Pairing of 9 active electrons in shells of a cubic grain: quasi-spin bounds

Above ten frozen levels, the model keeps three levels at ε = 0, 2, 4 (in model units), with room for 3, 3, 6 time-reversed pairs. Of the 9 electrons, one in level 1 stays unpaired (seniority 1), and its fixed energy 0 is left out. With p_j pairs in level j, and S₊ = Σ S_j₊ creating a pair in any state,
H = 4 p₂ + 8 p₃ − G S₊S₋, G = 0.2.
Bound the lowest energy E in this sector.

Bounds are rounded outwards (lower ones down, upper ones up), and the terms that go into them to the safe side. Gaps come from the printed numbers, unless stated otherwise.

Blocking leaves Ω = 2, 3, 6 places for 4 pairs. The levels are quasi-spins 1, 3/2, 3, with S_j₊S_j₋ = p_j(Ω_j − p_j + 1). The Fermi sea p = (2, 2, 0) gives E ≤ 8 − 0.2·(2·1 + 2·2) = 6.8. The total quasi-spin is ≤ 11/2, so its Casimir gives S₊S₋ ≤ 4·8 = 32 and E ≥ 8 − 0.2·32 = 1.6. The state φ that attains 32 fills each level to 4/11, and has energy (4/11)·60 − 6.4 ≤ 15.419.

Cauchy–Schwarz. Here the hole ordering S₊S₋ = S₋S₊ − 3 does better. With weights w = 0.072, 0.379, 0.549 of sum 1, S₋S₊ ≤ Σ S_j₋S_j₊/w_j, so H ≥ Σ f_j(p_j) + 0.6 with convex f_j:
f₁ = −(0.2/0.072)(p + 1)(2 − p), increments 0, 5.556
f₂ = 4 p − (0.2/0.379)(p + 1)(3 − p), increments 3.472, 4.528, 5.583
f₃ = 8 p − (0.2/0.549)(p + 1)(6 − p), increments 6.543, 7.271, 8.000, 8.729, 9.457, 10.186
The 4 smallest increments end at 5.556 (next: 5.583) and give p = (2, 2, 0), so E ≥ 0 + 6.4168 − 2.1858 + 0.6 ≥ 4.831.

Pair vibrations (RPA). Close the lowest level, with two pairs and energy 0. Let b = S_j₋/√Ω_j above and S_j₊/√Ω_j below. Then b†b is at most the number of excitations and [b, b†] ≤ 1, so Bogoliubov's sum of squares for true bosons, if stable, still bounds H from below. The modes solve
2/z + 3/(4 − z) + 6/(8 − z) = 1/0.2.
At z = 3.0422 the left side is at most 0.65742 + 3.13218 + 1.21022 < 1/0.2, so this chemical potential is stable, and the root below that is ≤ 0.6052. Its shift from the closed level gives the zero-point energy, and the two extra pairs count at the chemical potential, so E ≥ 0 + 2·3.0422 − (0.6052 − 0) ≥ 5.479.

Two-level pieces. Write H as a sum of two pieces, each with one step of the spectrum and a share of G, so that E is at least the sum of their minima. With q pairs above level k, a piece is tridiagonal in q, for two quasi-spins that Perron–Frobenius makes maximal.
k | piece | quasi-spins | q | lowest ≥
1 | 4 q − 0.002 S₊S₋ | 1, 9/2 | 2 to 4 | 7.9639
2 | 4 q − 0.198 S₊S₋ | 5/2, 3 | 0 to 4 | −2.2697
Piece 1 has diagonal (7.964, 11.954, 15.952) and off-diagonal −0.002·(√42, √48). Shifted by −7.9639, its pivots are 0.000100, 2.31, 8.0 > 0.
Piece 2 has diagonal (−1.584, 1.03, 4.436, 8.634, 13.624) and off-diagonal −0.198·(√48, √90, √96, √60). Shifted by 2.2697, its pivots are 0.686, 0.555, 0.352, 0.225, 5.5 > 0.
Summing both, E ≥ 5.694.

Barta. No off-diagonal element of H is positive, so E is at least the least local energy Hψ/ψ of any ψ > 0. With the amplitude Π x_j^p_j on each placement of the 4 pairs, Hψ/ψ = Σ 2ε_j p_j − G[4 + (Σ p_j/x_j)(Σ (Ω_j − p_j) x_j)]. For x = 1, 0.5, 0.12, the five lowest of the 11 fillings p and the highest are
(2, 2, 0): 8 − 0.2·(4 + 6·1.22) ≥ 5.736
(0, 0, 4): 32 − 0.2·(4 + 33.3334·3.74) ≥ 6.266
(2, 1, 1): 12 − 0.2·(4 + 12.3334·1.6) ≥ 7.253
(2, 0, 2): 16 − 0.2·(4 + (56/3)·1.98) ≥ 7.808
(1, 0, 3): 24 − 0.2·(4 + 26·2.86) ≥ 8.328
(0, 3, 1): 20 − 0.2·(4 + 14.3334·2.6) ≥ 11.746
So E ≥ 5.736.

The projected BCS state (S₁₊ + 0.21 S₂₊ + 0.032 S₃₊)⁴|blocked⟩/4! has a squared norm of about 0.00691, the t⁴ coefficient of (1 + t)² (1 + 0.0441 t)³ (1 + 0.001024 t)⁶. It has ⟨p⟩ ≈ 1.96, 1.90, 0.134 and, from unrounded values, Σ 2ε_j⟨p_j⟩ ≤ 8.67941 and ⟨S₊S₋⟩ ≥ 11.73564, so E ≤ 8.67941 − 0.2·11.73564 ≤ 6.3323. Barta's least and greatest local energies Hψ/ψ for a converged ψ > 0 (11 components, 9 ms) give 6.3052 ≤ E ≤ 6.3053, with ⟨p⟩ ≈ 1.96, 1.91, 0.125. That upper bound is a gain of 0.4947 on the sea, of which this projected state misses 5.5%.

The column G = 0.2 gives the gap from each lower bound above to 6.3053, as a share of that gain. The other two use their own gains, and retuned, unrounded bounds.
method | G = 0.05 | G = 0.2 | G = 0.8 | time
Casimir | 5251% | 951% | 105% | <1 ms
Cauchy–Schwarz | 1254% | 298% | 60% | 40 ms
bosons | 452% | 167% | 63% | 20 ms
two-level pieces | 447% | 124% | 9.5% | 10 ms
Barta | 284% | 115% | 10% | 20 ms